Does a stack of four dielectric layers reflect at every angle up to 90°?

An infinite stack of period 1 has thicknesses d = 0.2, 0.1, 0.3 and 0.4 and permittivities ε = 2.5, 16, 4 and 10. Let ν be the period over the vacuum wavelength, and λ = (2πν)². Light that has angle θ in vacuum obeys −(p u′)′ = λ w u, with p = 1 and w = ε − sin²θ for TE waves, or p = 1/ε and w = 1 − sin²θ/ε for TM waves. The first gap runs from ν₁ to ν₂. Is any frequency in it for both polarizations and all θ ≤ 90°?

Bounds are rounded outwards (lower ones down, upper ones up). Percentages come from the printed numbers.

As θ grows w falls, so by min–max every edge rises, and only ν₂ at 0° and ν₁ at 90° matter. At 0° the two polarizations have the same bands, so start there with TE. The edges are the two lowest antiperiodic eigenvalues λⱼ = 1/xⱼ, and by Hadamard's theorem the period's transfer matrix has (2 + tr T)/4 = Π(1 − λxⱼ). A layer with r = d/p, m = wd and φ² = λrm multiplies (u, pu′) by [[cos φ, r sin φ/φ], [−λm sin φ/φ, cos φ]]. The running product T is a power series with exact rational coefficients, shown here cut short and rounded:

through layer | r | m | T₁₁ | T₁₂ | T₂₁ | T₂₂
1 | 0.2 | 0.5 | 1 − 0.05λ + 0.00041667λ² | 0.2 − 0.0033333λ | −0.5λ + 0.0083333λ² | 1 − 0.05λ + 0.00041667λ²
2 | 0.1 | 1.6 | 1 − 0.18λ + 0.00765λ² | 0.3 − 0.027λ | −2.1λ + 0.171λ² | 1 − 0.45λ + 0.01935λ²
3 | 0.3 | 1.2 | 1 − 0.99λ + 0.13455λ² | 0.6 − 0.234λ | −3.3λ + 0.837λ² | 1 − 0.99λ + 0.15975λ²
4 | 0.4 | 4 | 1 − 3.11λ + 1.7200λ² | 1 − 1.2167λ | −7.3λ + 8.5037λ² | 1 − 4.19λ + 2.6344λ²

The full, unrounded product has
(2 + tr T)/4 ≈ 1 − 1.825 λ + 1.0886083 λ² − 0.25173309 λ³ + 0.030581461 λ⁴ − 0.0022885243 λ⁵ + …

The xⱼ are the Green's operator's eigenvalues, all positive, and Newton's identities give its traces sₙ = Σ xⱼⁿ:
s₁ = Σr Σm/4 = 1×7.3/4 = 1.825
s₂ ≈ 1.825 s₁ − 1.0886083 × 2 ≈ 1.1534084
s₃ ≈ 1.825 s₂ − 1.0886083 s₁ + 0.25173309 × 3 ≈ 0.87345945
s₄ ≈ 1.825 s₃ − 1.0886083 s₂ + 0.25173309 s₁ − 0.030581461 × 4 ≈ 0.67554058
s₅ ≈ 1.825 s₄ − 1.0886083 s₃ + 0.25173309 s₂ − 0.030581461 s₁ + 0.0022885243 × 5 ≈ 0.52798887

Since x₁ ≤ s₁, ν₁ ≥ 0.117 (Lyapunov, Krein). The ratio sₙ/sₙ₋₁ bounds x₁ from below, being a weighted mean of the xⱼ. Likewise the roots of (s₃ − xs₂)(s₅ − xs₄) = (s₄ − xs₃)² are Ritz values, and bound x₁ and x₂ from below. From these s₂ to s₅, x² − 1.165411x + 0.2968578 ≈ 0, so x₁ ≥ 0.78931 and x₂ ≥ 0.376. Each leaves less of s₅ for the other: x₁⁵ + x₂⁵ ≤ s₅, with x₂ ≤ x₁, gives x₁ ≤ 0.87757 and x₂ ≤ 0.740. The exact traces confirm all four. Without rounding, in terms of ν = 1/(2π√x), and ending at other traces, against a true gap of about 0.01950 (uncertified, from the roots of 2 + tr T):

last trace | ν₁ | ν₂ | share of the gap proved
1 | ≥ 0.117 | ≥ 0.166 | none
2 | [0.153, 0.201] | ≥ 0.182 | none
3 | [0.162, 0.183] | ≥ 0.182 | none
4 | [0.167, 0.181] | [0.183, 0.565] | 10.3%
5 | [0.1698, 0.1792] | [0.185, 0.260] | 29.7%
6 | [0.1733, 0.1764] | [0.189, 0.203] | 64.6%
7 | [0.17458, 0.17502] | [0.1932, 0.1953] | 93.2%
8 | [0.174761, 0.174811] | [0.19412, 0.19443] | 99.0%
9 | [0.1747809, 0.1747868] | [0.194265, 0.194308] | 99.9%

For TM at 90°:

through layer | r | m | T₁₁ | T₁₂ | T₂₁ | T₂₂
1 | 0.5 | 0.12 | 1 − 0.03λ + 0.00015λ² | 0.5 − 0.005λ | −0.12λ + 0.0012λ² | 1 − 0.03λ + 0.00015λ²
2 | 1.6 | 0.09375 | 1 − 0.297λ + 0.0100575λ² | 2.1 − 0.1305λ | −0.21375λ + 0.015356λ² | 1 − 0.151875λ + 0.0049781λ²
3 | 1.2 | 0.225 | 1 − 0.6885λ + 0.08316λ² | 3.3 − 0.65025λ | −0.43875λ + 0.12116λ² | 1 − 0.759375λ + 0.079144λ²
4 | 4 | 0.36 | 1 − 3.1635λ + 1.5711λ² | 7.3 − 7.0238λ | −0.79875λ + 0.77132λ² | 1 − 2.6674λ + 1.2315λ²

The full, unrounded product has
(2 + tr T)/4 ≈ 1 − 1.45771875 λ + 0.7006584 λ² − 0.1323716 λ³ + 0.01324722 λ⁴ − 0.0008200038 λ⁵ + …

s₁ = Σr Σm/4 = 7.3×0.79875/4 = 1.45771875
s₂ ≈ 1.45771875 s₁ − 0.7006584 × 2 ≈ 0.7236272
s₃ ≈ 1.45771875 s₂ − 0.7006584 s₁ + 0.1323716 × 3 ≈ 0.4305969
s₄ ≈ 1.45771875 s₃ − 0.7006584 s₂ + 0.1323716 s₁ − 0.01324722 × 4 ≈ 0.2606454
s₅ ≈ 1.45771875 s₄ − 0.7006584 s₃ + 0.1323716 s₂ − 0.01324722 s₁ + 0.0008200038 × 5 ≈ 0.1588233

From these s₂ to s₅, x² − 0.843371x + 0.141658 ≈ 0, so x₁ ≥ 0.61184 and x₂ ≥ 0.231. Then x₁ ≤ 0.69155 and x₂ ≤ 0.593. The exact traces confirm all four. Without rounding, in terms of ν = 1/(2π√x), and ending at other traces, against a true gap of about 0.016077:

last trace | ν₁ | ν₂ | share of the gap proved
1 | ≥ 0.131 | ≥ 0.186 | none
2 | [0.172, 0.226] | ≥ 0.205 | none
3 | [0.183, 0.207] | ≥ 0.205 | none
4 | [0.188, 0.205] | [0.206, 0.708] | 6.22%
5 | [0.191, 0.204] | [0.206, 0.331] | 12.4%
6 | [0.1953, 0.2014] | [0.209, 0.231] | 47.3%
7 | [0.1981, 0.1993] | [0.2131, 0.2165] | 85.8%
8 | [0.19861, 0.19875] | [0.21450, 0.21497] | 98.0%
9 | [0.198668, 0.198683] | [0.214718, 0.214781] | 99.7%

So ν₁ at 90° lies in [0.198668, 0.198683] for TM, and nine traces likewise put it in [0.18638, 0.18640] for TE, against [0.194265, 0.194308] for ν₂ at 0°. Hence the first gaps share no frequency, though those of TE alone do.